A moment bootstrap for the Hubbard model on the decorated honeycomb lattice at n = 1

Spin-½ electrons move on an infinite two-dimensional lattice with sites A, B, C, D and E in each cell. Each cell's bonds, with the far end's cell offset in brackets, are A–C, B–C, B–D, B–E, D–A(1,0), E–A(0,1). Coordination numbers are 3 for A and B, and 2 for C, D and E.

  H = −Σ_bonds t T_ij + Σ_sites (U/2) q_i²,

with T_ij = Σ_σ (c†_iσ c_jσ + h.c.) and q_i = n_i − 1. Here t = 1 and U = 3. There is n = 1 electron per site, and e is the ground-state energy per site. Which families of operators raise the lower bound on e most?

Bounds on e are rounded outwards (lower ones down, upper ones up). Gaps and percentages come from the rounded bounds.

For any operators O_a, the matrix ⟨O_a† O_b⟩ is positive semidefinite. The expectation values (moments) of a ground state averaged over the symmetries of H, particle–hole included, obey this. So the least energy of all symmetric moments that do, and that have the given density, is a lower bound, which a sum of squares certifies. Sites are named by position, so B10 is site B of cell (1,0). The equations of motion
  [c↑(A11), H] = −[c↑(D01) + c↑(E10) + c↑(C11)] + 3(n↓(A11) − ½) c↑(A11),
  [c↑(C00), H] = −[c↑(A00) + c↑(B00)] + 3(n↓(C00) − ½) c↑(C00)
suggest which O to try.

Positive density matrices on single bonds, kept throughout, give e ≥ −1.7645. At that optimum the amplitudes g = ⟨c†_i↑ c_j↑⟩ around site A have Σg² = 3 × 0.477² ≈ 0.683, above Pauli's limit ⟨n↑⟩(1 − ⟨n↑⟩) = 0.500 × 0.500 ≈ 0.250. Operators are taken from windows: those of radius 0 to 5, counted in bonds, around the sites A00 C00 hold 2, 5, 9, 15, 23 and 35 sites. Taking as O every c_i and c†_i in the largest window gives −1.1907. That optimum has Σg² = 3 × 0.273² ≈ 0.224. The site is empty, spin up, spin down or doubly occupied with probabilities 0.041, 0.459, 0.459 and 0.041, for which Cauchy–Schwarz allows 0.459(√0.041 + √0.041)² ≈ 0.075, so no state has these moments. Adding b_iσ = (2n_i,−σ − 1)c_iσ gives −0.8584. With windows of radius 0, 1, 2, 3 and 5 this bound is −1.7645, −0.9252, −0.8782, −0.8636 and −0.8584.

Upper bounds come from trial states. Uncorrelated sites, filled at random so as to minimize just the on-site terms, have energy 0. A Hartree–Fock state (local spins up to 0.33, a net spin of 0.10 per site) gives e ≤ −0.6802. Separate strips holding 17/18 of the bonds, in matrix-product states of bond dimension 120, give e ≤ −0.7109. A gap is the distance from a lower bound to −0.7109, relative to the energy 0.7109 gained over the uncorrelated sites.

Each round now tries every remaining family and keeps the best. One-site operators fill the window of radius 4, and the others that of radius 3, which has 14 bonds. Here a pair i, j is a bond; a triple i, j, k is any three connected sites; l is two bonds from i; S is the spin. Adjoints and all spin components are included. The 4-site ρ is the density matrix of the sites B00 C00 D00 E00. A ground state also has ⟨[H, O]⟩ = 0, which is tried for number-conserving O of low degree whose equation needs no new moments. Trials above a size limit were skipped. Each entry is the rise of the rounded lower bound, in percent of the distance 0.1475 from −0.8584 to the upper bound, and 0 stands for anything under 0.05.
family | new moments at first | round 1 | round 2 | round 3 | round 4 | round 5 | round 6
{n_i, n_i², S_i, c†_i c_j} | 175 | 0 | 0 | 0.1 | 0 | 0.1 | 0.1
{c_i c_i, c_i c_j} | 60 | 0 | 0 | 0 | 0 | 0 | 0
q_i c_j | 106 | 11.6 | 0.4 | 0.5 | 0.4 | 0.3 | 0.7
S_i c_j | 128 | 43.1 | kept | kept | kept | kept | kept
c†_i c_j c_j | 106 | 3.5 | 0.3 | 0.3 | 0.3 | 0.4 | 0.4
S_i b_j | 128 | 13.6 | 4.8 | 5.4 | kept | kept | kept
c†_i c_j c_k | 753 | 7.5 | 4.9 | not tried | not tried | not tried | not tried
q_i c_l | 148 | 3.4 | 0.5 | 0.3 | 0.4 | 0.4 | kept
S_i c_l | 190 | 21.5 | 5.5 | kept | kept | kept | kept
S_i S_l | 73 | 0 | 0 | 0 | 0 | 0 | 0
4-site ρ | 105 | 9.3 | 2.4 | 0.3 | 0.3 | 0.3 | 0.3
⟨[H, O]⟩ = 0 | 0 | 0 | 0 | 0.1 | 0.4 | kept | kept
Most of what S_i c_l offered in round 1 is also supplied by S_i c_j. Most of what q_i c_j offered in round 1 is also supplied by S_i c_j.

In the ladder each row adds to those above it. The last columns are some uncertified means at one optimum. Sums and limits use their unrounded values.
added | moments | largest matrix | seconds for this solve alone | lower bound | gap | q_i² on A and B | q_i² on C, D and E | T_ij | S_i·S_j | Σg² | its Cauchy–Schwarz limit
bonds only | 8 | 4 | <0.1 | −1.7645 | 148% | 0.351 | 0.351 | 1.909 | −0.487 | 0.683 | 0.228
c_i | 22 | 35 | <0.1 | −1.1907 | 67% | 0.081 | 0.081 | 1.094 | −0.689 | 0.224 | 0.075
b_i | 64 | 70 | <0.1 | −0.8584 | 21% | 0.276 | 0.184 | 0.992 | −0.424 | 0.184 | 0.200
S_i c_j | 192 | 98 | 0.2 | −0.7949 | 12% | 0.295 | 0.229 | 0.981 | −0.228 | 0.181 | 0.208
S_i c_l | 492 | 132 | 0.7 | −0.7868 | 11% | 0.306 | 0.232 | 0.983 | −0.213 | 0.181 | 0.212
S_i b_j | 820 | 160 | 2 | −0.7788 | 9.6% | 0.314 | 0.238 | 0.985 | −0.218 | 0.182 | 0.216
⟨[H, O]⟩ = 0 | 820 | 160 | 2 | −0.7782 | 9.5% | 0.312 | 0.235 | 0.981 | −0.220 | 0.180 | 0.215
q_i c_l | 1168 | 194 | 3 | −0.7776 | 9.4% | 0.314 | 0.235 | 0.981 | −0.219 | 0.180 | 0.215
q_i c_j | 1462 | 222 | 5 | −0.7766 | 9.2% | 0.314 | 0.236 | 0.981 | −0.218 | 0.180 | 0.215
A spin with three neighbours has Σ_j S_i·S_j ≥ −1.25. In the row 'b_i', site A holds a spin with probability 0.724, which allows −0.905, yet the sum is −1.272. The later rows respect this to 0.01 at that site.

From the bound −0.7766 after round 6, leaving out c_i costs 0.0851; b_i costs 0.0670; S_i c_j costs 0.0137; S_i c_l costs 0.0097; S_i b_j costs 0.0049; q_i c_l costs 0.0011; q_i c_j costs 0.0010; ⟨[H, O]⟩ = 0 costs 0.0003.

The gap 0.0657 of the best bound splits among the terms of H by the difference of their uncertified means:
term | coefficient per site | mean in the bound | in the best trial state | part of the gap
q_i² on A and B | 0.6 | 0.31381 | 0.30073 | −0.0078
q_i² on C, D and E | 0.9 | 0.23594 | 0.22814 | −0.0070
T_ij | −1.2 | 0.98102 | 0.91395 | 0.0805

Result: −0.7766 ≤ e ≤ −0.7109, a gap of 9.2%. The best mean-field energy found, −0.6802, is too high by 0.0307 to 0.0964.